Barta and Temple with polynomials for a Coulomb-plus-quadratic potential in a box

(a) A particle in the interval 0 < x < 1, with ψ = 0 on the boundary, has H = −d²/dx² + V with V = 4x² − 4/x (ħ²/2m = 1). E₀ is its lowest energy. Enclose E₀.
(b) As in (a), with V = 12x² − 4/x.

Bounds are rounded outwards (lower ones down, upper ones up), the second level without V is rounded down, and energy variances are rounded up. Gaps and percentages come from the rounded numbers as printed.

(a) Writing ψ = xf(x) makes f a radial function in 3 dimensions, with ∇²f = f″ + 2f′/x and weight x².

If f > 0 inside, Barta's inequality gives E₀ ≥ inf U, where U = Hf/f.

For f = (1 − x)(1 − x + x²/3) = 1 − 2x + 4x²/3 − x³/3, Hf = −4x/3 + 16x²/3 − 8x³ + 16x⁴/3 − 4x⁵/3, and
  (3 − 3x + x²)(U + 7/36) = 7/12 − 55x/12 + 439x²/36 − 12x³ + 4x⁴ = 4(x² − 3x/2 + 3/8)² + (1/12)(x − 1/2)² + x²/9 ≥ 0
so E₀ ≥ −7/36 > −0.194445.

Without V the second level of this sector is 4π² > 39. As for hydrogen, −(1/3)∇² − 4/x ≥ −2²/(1/3) = −12, which leaves 2/3 of the kinetic energy. As
  V + 4/x = 4x² ≥ 0
H's second level is E₁ ≥ 26 − 12 = 14 = ρ. If E₁ ≥ ρ, then (H − E₀)(H − ρ) ≥ 0, so a state of mean energy η < ρ and variance σ² gives Temple's bounds η − σ²/(ρ − η) ≤ E₀ ≤ η.

For f = 1 − 2x + 4x²/3 − x³/3, Hf = −4x/3 + 16x²/3 − 8x³ + 16x⁴/3 − 4x⁵/3. Averaging over the normalized measure, ⟨xⁿ⟩ = 3/(n + 3). Then
  ‖f‖² = ⟨1 − 4x + 20x²/3 − 6x³ + 28x⁴/9 − 8x⁵/9 + x⁶/9⟩ = 1 − 3 + 4 − 3 + 4/3 − 1/3 + 1/27 = 1/27
  (f, Hf) = ⟨−4x/3 + 8x² − 184x³/9 + 260x⁴/9 − 220x⁵/9 + 112x⁶/9 − 32x⁷/9 + 4x⁸/9⟩ = −1 + 24/5 − 92/9 + 260/21 − 55/6 + 112/27 − 16/15 + 4/33 = −109/20790
  ‖Hf‖² = ⟨16x²/9 − 128x³/9 + 448x⁴/9 − 896x⁵/9 + 1120x⁶/9 − 896x⁷/9 + 448x⁸/9 − 128x⁹/9 + 16x¹⁰/9⟩ = 16/15 − 64/9 + 64/3 − 112/3 + 1120/27 − 448/15 + 448/33 − 32/9 + 16/39 = 16/19305
so η = (−109/20790)/(1/27) = −109/770 and σ² = (16/19305)/(1/27) − (109/770)² < 0.00234. Thus E₀ ≥ −109/770 − 0.00234/(14 + 109/770) > −0.141724.

So −0.141724 ≤ E₀ ≤ −0.141558, a gap of 0.0014% of the kinetic energy (11.6). Numerically (uncertified) E₀ ≈ −0.1416213. On the same scale the lower bounds −0.194445 and −0.141724 miss it by 0.46% and 0.00089%, and the upper by 0.00055%.

(b) For f = (1 − x)(1 − 5x/4 + x²/2) = 1 − 9x/4 + 7x²/4 − x³/2, Hf = 1/(2x) − 3/2 − x + 14x² − 27x³ + 21x⁴ − 6x⁵, and
  x(4 − 5x + 2x²)(U − 11/12) = 2 − 23x/3 − 41x²/12 + 277x³/6 − 60x⁴ + 24x⁵ = (x − 5/12)²[24x(x − 5/6)² + (41/4 − 8x)] + (1/2)(x − 17/27)² + 1039/46656 ≥ 0
so E₀ ≥ 11/12 > 0.9166.

As for hydrogen, −(1/3)∇² − 4/x ≥ −2²/(1/3) = −12, which leaves 2/3 of the kinetic energy. As
  V + 4/x = 12x² ≥ 0
H's second level is E₁ ≥ 26 − 12 = 14 = ρ.

For f = 1 − 17x/8 + 3x²/2 − 3x³/8, (H − 1)f = 1/(4x) − 3/2 + 5x/8 + 12x² − 201x³/8 + 18x⁴ − 9x⁵/2. Averaging over the normalized measure, ⟨xⁿ⟩ = 3/(n + 3). Then
  ‖f‖² = ⟨1 − 17x/4 + 481x²/64 − 57x³/8 + 123x⁴/32 − 9x⁵/8 + 9x⁶/64⟩ = 1 − 51/16 + 1443/320 − 57/16 + 369/224 − 27/64 + 3/64 = 71/2240
  (f, (H − 1)f) = ⟨1/(4x) − 65/32 + 67x/16 + 533x²/64 − 393x³/8 + 2853x⁴/32 − 1359x⁵/16 + 2943x⁶/64 − 27x⁷/2 + 27x⁸/16⟩ = 3/8 − 65/32 + 201/64 + 1599/320 − 393/16 + 8559/224 − 4077/128 + 981/64 − 81/20 + 81/176 = 757/49280
  ‖(H − 1)f‖² = ⟨1/(16x²) − 3/(4x) + 41/16 + 33x/8 − 3083x²/64 + 795x³/8 + 1803x⁴/32 − 567x⁵ + 67689x⁶/64 − 2025x⁷/2 + 4401x⁸/8 − 162x⁹ + 81x¹⁰/4⟩ = 3/16 − 9/8 + 41/16 + 99/32 − 9249/320 + 795/16 + 5409/224 − 1701/8 + 22563/64 − 1215/4 + 13203/88 − 81/2 + 243/52 = 4723/160160
so η = 1 + (757/49280)/(71/2240) = 2319/1562 and σ² = (4723/160160)/(71/2240) − (757/1562)² < 0.696. Thus E₀ ≥ 2319/1562 − 0.696/(14 − 2319/1562) > 1.4290.

So 1.4290 ≤ E₀ ≤ 1.4847, a gap of 0.45% of the kinetic energy (12.3). Numerically (uncertified) E₀ ≈ 1.48232. On the same scale the lower bounds 0.9166 and 1.4290 miss it by 4.6% and 0.43%, and the upper by 0.019%.